Bottom of the lowest band, from local energies, in a square lattice with plane group p4

A particle in the infinite continuum has H = −∇² + V, where

V = 0.3 C₁ + 0.1 C₂
C₁ = cos x + cos y
C₂ = cos(2x + y) + cos(x − 2y)

Lengths are in units of a/2π and energies of (2πħ/a)²/2m, for a square of side a. Reciprocal vectors G = (h, j) have integer entries, and |G|² = h² + j². Bound the least energy E₀, which is measured from V's mean.

Bounds are rounded outwards (lower ones down, upper ones up). Percentages come from the printed numbers.

Term by term, V ≥ v = −(0.3×2 + 0.1×2) = −0.8. To improve on E₀ ≥ −0.8, write H = (∇ + ∇S)†·(∇ + ∇S) + ε, with S real and periodic. Here ε = V + ∇²S − |∇S|² is the local energy of exp(−S). The first term is nonnegative and annihilates exp(−S), so min ε ≤ E₀ ≤ max ε (Barta).

Build S from C₁ and C₂. Each symmetrized wave C below has −∇²C = tC, so its coefficient in ∇Cᵢ·∇Cⱼ is that in CᵢCⱼ times (tᵢ + tⱼ − t)/2.

wave | t | size at most
C₁ | 1 | 2
C₂ | 5 | 2
C₃ = cos x cos y | 2 | 1
C₄ = cos 2x + cos 2y | 4 | 2
C₅ = cos 2x cos 2y | 8 | 1
C₆ = cos(3x + y) + cos(x − 3y) | 10 | 2
C₇ = cos(3x − y) + cos(x + 3y) | 10 | 2
C₈ = cos(4x + 2y) + cos(2x − 4y) | 20 | 2

C₁² = 1 + 2 C₃ + (1/2) C₄, so |∇C₁|² = 1 − (1/2) C₄
C₁C₂ = C₃ + (1/2) C₄ + C₅ + (1/2) C₆, so ∇C₁·∇C₂ = 2 C₃ + (1/2) C₄ − C₅ − C₆
C₂² = 1 + C₇ + (1/2) C₈, so |∇C₂|² = 5 − (5/2) C₈

For S = s₁C₁ + s₂C₂, ε has mean −s₁² − 5 s₂², and its terms include C₁ times 0.3 − s₁ and C₂ times 0.1 − 5 s₂.

The coefficients 0.3 and 0.02 would make ∇²S cancel V. Taking just that, S = 0.3 C₁ + 0.02 C₂ gives
ε = −0.092 − 0.024 C₃ + 0.039 C₄ + 0.012 C₅ + 0.012 C₆ + 0.001 C₈.
The waves add up to at most 0.14000 in size, so E₀ ≥ −0.2320.

Tuned for the true minimum, S = 0.27 C₁ + 0.016 C₂ gives
ε = −0.07418 + 0.03 C₁ + 0.02 C₂ − 0.01728 C₃ + 0.03213 C₄ + 0.00864 C₅ + 0.00864 C₆ + 0.00064 C₈.
At (π/2, π/2), ε ≈ −0.1311, and subdivision proves −0.1402 ≤ ε ≤ 0.101 everywhere.

Since min ε is concave in S, it can be maximized numerically, and then proved by subdivision. The listed waves join S in order of their terms' sizes in the last ε above. The shortfall is measured from the upper end of −0.09052694 ≤ E₀ ≤ −0.09052693, which Ritz's method and a Schur complement give in 448 fully symmetric functions (the ground state is positive, so it has that symmetry).

waves in S | rounded coefficients of C₁, C₂ | E₀ ≥ | relative shortfall | time
C₁ and C₂ | 0.27, 0.016 | −0.1376 | 52% | 31 ms
+ C₃, C₄ | 0.28, 0.017 | −0.1097 | 21% | 36 ms
+ C₅, C₆, C₇, C₈ | 0.29, 0.019 | −0.0967 | 6.8% | 76 ms
+ 8 more from the previous row's ε | 0.30, 0.019 | −0.09089 | 0.40% | 0.1 s
+ 16 more from the previous row's ε | 0.30, 0.019 | −0.0905357 | 0.0097% | 1.2 s

Add one wave to C₁ and C₂ and optimize again. C₃ with a rounded coefficient of −0.019 gives E₀ ≥ −0.1357 (removing 4.0% of the shortfall), C₄ with 0.0075 gives −0.1204 (37%), C₅ with −0.0020 gives −0.1350 (5.5%) and C₆ with 0.00041 gives −0.1356 (4.2%). C₇ and C₈ each remove little or nothing.

Second-order perturbation theory gives −0.3²×1/1 − 0.1²×1/5 ≈ −0.09200, which is provably too low, by about 1.6% of |E₀|.